The best order of 5 unequal screened charges in a linear harmonic trap

5 classical particles move on the x axis: 2 of kind A (charge q = 2, trap energy x²), 1 of kind B (charge q = 4, trap energy 2x²) and 2 of kind C (charge q = 9, trap energy 4.5x²). A pair at distance r adds qq′ exp(−r)/r. Find the order in the ground state, and enclose its energy E₀.

Bounds, including the cost of other orders, are rounded outwards (lower ones down, upper ones up), and the closest rival's energy down and its slack up. Percentages come from the printed bounds.

Clusters first. Write each trap energy as kx²/2. The k total 26, so Lagrange's identity bounds the trap energy below by Σ_pairs kk′r²/52, and each pair can be minimized alone.
pair | number | energy | best r | minimum
AA | 1 | (1/13)r² + 4 exp(−r)/r | 2.13 | 0.5722
AB | 2 | (2/13)r² + 8 exp(−r)/r | 2.13 | 1.1443
AC | 4 | (9/26)r² + 18 exp(−r)/r | 2.13 | 2.5747
BC | 2 | (9/13)r² + 36 exp(−r)/r | 2.13 | 5.1494
CC | 1 | (81/52)r² + 81 exp(−r)/r | 2.13 | 11.5863
So E₀ ≥ 35.04. The sum of a triple's three such pair energies has the minimum (certified as below) ABA 3.491 (×1), ACA 6.449 (×2), ACB 10.241 (×4), ACC 19.484 (×2), BCC 27.079 (×1). Each pair lies in 3 triples, and dividing the total by 3 gives E₀ ≥ 41.13. The 5 clusters of 4, divided by 3, give 46.97.

In a fixed order each pair energy is convex in x′ − x, so it lies above its tangent at trial positions, a constant force qq′ e⁻ʳ(1 + r)/r². The particles then decouple. With G the net force on one from the others, minimizing kx²/2 − Gx gives E ≥ E_trial − Σ (kx − G)²/(2k) for that whole order. Take ABCCA at −2.87, −1.79, −0.4, 1.24, 2.68. For each later particle, a row gives the distance, the pair energy and the force on that particle.
A₁ | 1.08, 2.5155, 4.845 | 2.47, 0.6164, 0.866 | 4.11, 0.0719, 0.089 | 5.55, 0.0028, 0.003
B₂ | 1.39, 6.4509, 11.092 | 3.03, 0.574, 0.764 | 4.47, 0.0205, 0.025
C₃ | 1.64, 9.5807, 15.423 | 3.08, 0.2686, 0.356
C₄ | 1.44, 2.9616, 5.018
particle | G | kx | slack
A₁ | −5.803 | −5.74 | 0.0009923
B₂ | −7.036 | −7.16 | 0.001922
C₃ | −3.821 | −3.6 | 0.002713
C₄ | 11.258 | 11.16 | 0.0005336
A₅ | 5.402 | 5.36 | 0.0004410
The rows' pair energies sum to 3.2066 + 7.0454 + 9.8493 + 2.9616, and the trap adds 29.4667. The minimum for ABCCA is therefore in [52.5229, 52.5297].

trial for ABCCA | lower | upper | gap/E₀
equal spacing 1.4 from −3, matched to the equilibrium | 38 | 55 | 32%
equilibrium rounded to 0.1 | 52.05 | 52.59 | 1.0%
equilibrium rounded to 0.01 | 52.5229 | 52.5297 | 0.013%
equilibrium rounded to 0.001 | 52.528940 | 52.528982 | 8.0×10⁻⁵%
Measured from the final upper bound, the cluster bounds leave 33%, 22% and 11%.

The closest rival, AACCB, taken at −2.9, −2.03, −0.79, 0.84, 2.35, has the unbalanced forces −0.019, 0.104, −0.141, 0.019, 0.047, so it can't go below its energy less its slack, 52.720 − 0.005 = 52.715. Certifying all 16 orders (up to reflection) at their equilibria, in interval arithmetic, took 0.02 s.
rank | order | spacings | E, at least
1 | ABCCA | 1.08, 1.39, 1.64, 1.44 | 52.528978
2 | AACCB | 0.87, 1.24, 1.63, 1.51 | 52.720
3 | ACCAB | 1.44, 1.64, 1.15, 0.95 | 53.493
4 | ACBCA | 1.43, 1.30, 1.30, 1.43 | 54.09
5 | ACACB | 1.43, 1.10, 1.09, 1.50 | 54.33
6 | AABCC | 0.85, 0.91, 1.31, 1.68 | 55.09
7 | ABACC | 1.06, 0.86, 1.10, 1.67 | 55.55
8 | ABCAC | 1.08, 1.38, 1.09, 1.13 | 55.56
9 | AACBC | 0.87, 1.23, 1.28, 1.33 | 55.57
10 | BACAC | 0.95, 1.14, 1.09, 1.13 | 56.54
11 | BAACC | 0.91, 0.67, 1.08, 1.67 | 56.75
12 | ACBAC | 1.43, 1.27, 0.79, 1.10 | 57.55
13 | ACABC | 1.42, 1.07, 0.79, 1.30 | 57.62
14 | BCAAC | 1.49, 1.05, 0.63, 1.09 | 57.96
15 | CABAC | 1.08, 0.78, 0.78, 1.08 | 61.14
16 | CAABC | 1.07, 0.61, 0.76, 1.29 | 61.45
The first equilibrium's energy is at most 52.528979. So 52.528978 ≤ E₀ ≤ 52.528979, and the ground state is ABCCA. Any inequivalent order costs at least 0.19 more, about 0.36% of E₀.